Certifying the spin gap of an acyclic C₁₂H₁₄ hydrocarbon in the Pariser–Parr–Pople model

The molecule is C₁₂H₁₄, with the SMILES C=CC(=C)C(C=C)=C(C=C)C=C. Its 12 carbons, numbered in that order, have one π orbital each, and the 11 bonds are 1–2–3–4, 5–6–7, 8–9–10, 11–12, 3–5, 5–8 and 8–11. The Hamiltonian is H = −t Σ hᵢⱼ + U Σ nᵢ↑nᵢ↓ + Σ Vᵢⱼ(nᵢ − 1)(nⱼ − 1), where hᵢⱼ = Σσ (c†ᵢσ cⱼσ + h.c.) hops along a bond. Here t = 2.4 eV and U = 11.13 eV. The geometry is idealized as flat, with bonds of 1.4 Å and 120° angles; 1–2–3–5, 2–3–5–8, 8–5–6–7, 3–5–8–9, 5–8–9–10 and 5–8–11–12 are trans. The last sum has each pair of atoms once. At r Å apart, Vᵢⱼ is the Mataga–Nishimoto form U/(1 + Ur/14.4) rounded to 0.01 eV, which at the shortest distances gives 5.35 eV at 1.40 Å, 3.87 eV at 2.425 Å and 3.52 eV at 2.80 Å.

For 12 π electrons in this finite lattice model, E(S) is the lowest energy with total spin S. Which spin lies lowest, and by how much?

Bounds are rounded outwards (lower ones down, upper ones up). Gaps and percentages come from the rounded numbers.

The Hückel levels are ±5.386, ±4.024, ±3.017, ±2.400, ±1.662 and ±0.733 eV, so 12 free electrons close a shell below a gap of 1.466 eV. Atom by atom, the frontier orbitals are (0.15, 0.05, −0.13, −0.44, 0.35, −0.12, −0.39, 0.36, −0.12, −0.40, −0.12, −0.40) at −0.733 eV and (0.15, −0.05, −0.13, 0.44, −0.35, −0.12, 0.39, 0.36, 0.12, −0.40, 0.12, −0.40) at 0.733 eV. Atoms 1, 3, 6, 8, 10 and 12 form one sublattice, against six in the other, so Ovchinnikov's rule suggests S = 0. The table has the first four of the seven possible spins.

S | multiplets | free electrons | E(S) ≤ (Lanczos vector)
0 | 226,512 | −34.44 | −20.507
1 | 382,239 | −32.98 | −19.588
2 | 196,625 | −29.65 | −17.641
3 | 44,044 | −24.85 | −14.805

The trial states suggest Δ = E(1) − E(0) ≈ 0.919 eV, but a positive lower bound on Δ needs a lower bound on E(1) above −20.507 eV. We minimize ⟨H⟩ over moments for which ⟨A†B⟩ is a positive semidefinite matrix, and verify the dual solution in interval arithmetic. The sector enters as ⟨A†Z⟩ = 0 for Z = Σnᵢ − 12 and the total Sᶻ − S and S⁺, which annihilate a multiplet's top state. Moments are averaged over particle–hole conjugation. Rung 0 draws A and B from 1, cᵢσ, nᵢ, nᵢ↑nᵢ↓, cᵢ↑cᵢ↓ and the spins Sᵢ, and each later rung adds a family, all together with adjoints, spin-rotated images and i ↔ j.

rung | added | moments | seconds | E(0) ≥ | E(1) ≥ | Δ ≥ | Δ ≤
0 | – | 312 and 552 | 0.4 | −34.443 | −32.978 | −12.471 | 14.855
1 | nᵢ↓cᵢ↑ on the 12 atoms | 408 and 750 | 0.7 | −23.593 | −22.762 | −2.255 | 4.005
2 | c†ᵢσ cⱼσ′ and cᵢσ cⱼσ′ on the 11 bonds | 809 and 1730 | 4.5 | −21.816 | −20.845 | −0.338 | 2.228
3 | Sᶻᵢcⱼ↑ + S⁻ᵢcⱼ↓ on the 11 bonds | 1113 and 2338 | 10 | −21.142 | −20.300 | 0.207 | 1.554
4 | nᵢcⱼ↑ on the 11 bonds | 1585 and 3295 | 22 | −21.033 | −20.174 | 0.333 | 1.445

Rung 3 is the first to prove Δ > 0, and the last bracket is 121% as wide as the expected gap. For the other spins, rung 2 without the condition on S⁺ gives E(S) ≥ −18.678 eV for all S ≥ 2. So the ground state is a singlet, as the sublattice count suggested, and these bounds put every other spin at least 0.333 eV higher. The differences of each rung's two lower bounds, 0.831, 0.971, 0.842 and 0.859 eV from rung 1 on, are only estimates. At rung 2, a rotation-invariant mixture with only ⟨S²⟩ ≥ 2 has 809 moments and gives E(1) ≥ −21.617 eV, a loss of 0.772 eV. Keeping Sᶻ = 1 but dropping the condition on S⁺ gives −20.861 eV, a loss of 0.016 eV.

Some uncertified moments at rung 4, beside the trial states', are:

moment | S = 0, optimum | S = 0, trial | S = 1, optimum | S = 1, trial
⟨Sᶻ₁⟩ | 0.000 | 0.000 | 0.065 | −0.010
⟨Sᶻ₂⟩ | 0.000 | 0.000 | 0.020 | 0.017
⟨Sᶻ₃⟩ | 0.000 | 0.000 | −0.003 | −0.039
⟨Sᶻ₄⟩ | 0.000 | 0.000 | 0.249 | 0.236
⟨Sᶻ₅⟩ | 0.000 | 0.000 | 0.114 | 0.157
⟨Sᶻ₆⟩ | 0.000 | 0.000 | −0.022 | −0.048
⟨Sᶻ₇⟩ | 0.000 | 0.000 | 0.165 | 0.201
⟨Sᶻ₈⟩ | 0.000 | 0.000 | 0.132 | 0.169
⟨h₁₂⟩ | 1.565 | 1.593 | 1.434 | 1.575
⟨h₂₃⟩ | 0.760 | 0.707 | 0.865 | 0.723
⟨h₃₄⟩ | 1.367 | 1.443 | 1.110 | 1.208
⟨h₃₅⟩ | 0.830 | 0.734 | 0.955 | 0.961
⟨h₅₆⟩ | 0.867 | 0.781 | 0.992 | 0.996
⟨h₅₈⟩ | 1.128 | 1.207 | 0.775 | 0.600
⟨h₆₇⟩ | 1.497 | 1.551 | 1.356 | 1.357
⟨h₈₉⟩ | 0.861 | 0.775 | 0.981 | 0.994
electrons per orbital at −1.662 | 1.808 | 1.805 | 1.696 | 1.757
electrons per orbital at −0.733 | 1.625 | 1.659 | 1.159 | 1.084
electrons per orbital at 0.733 | 0.375 | 0.341 | 0.842 | 0.916
electrons per orbital at 1.662 | 0.192 | 0.195 | 0.304 | 0.243

For the plain Hubbard model on the same graph, in units of t, the first rungs give these lower bounds on Δ.

model | E(0) ≤ | E(1) ≤ | difference | rung 1 | rung 2 | rung 3
Hubbard, U = 1t | −11.629 | −11.136 | 0.493 | 0.292 | 0.319 | 0.415
Hubbard, U = 2t | −9.449 | −9.040 | 0.409 | −0.101 | 0.000 | 0.221
Hubbard, U = 4t | −6.472 | −6.184 | 0.288 | −0.594 | −0.406 | −0.020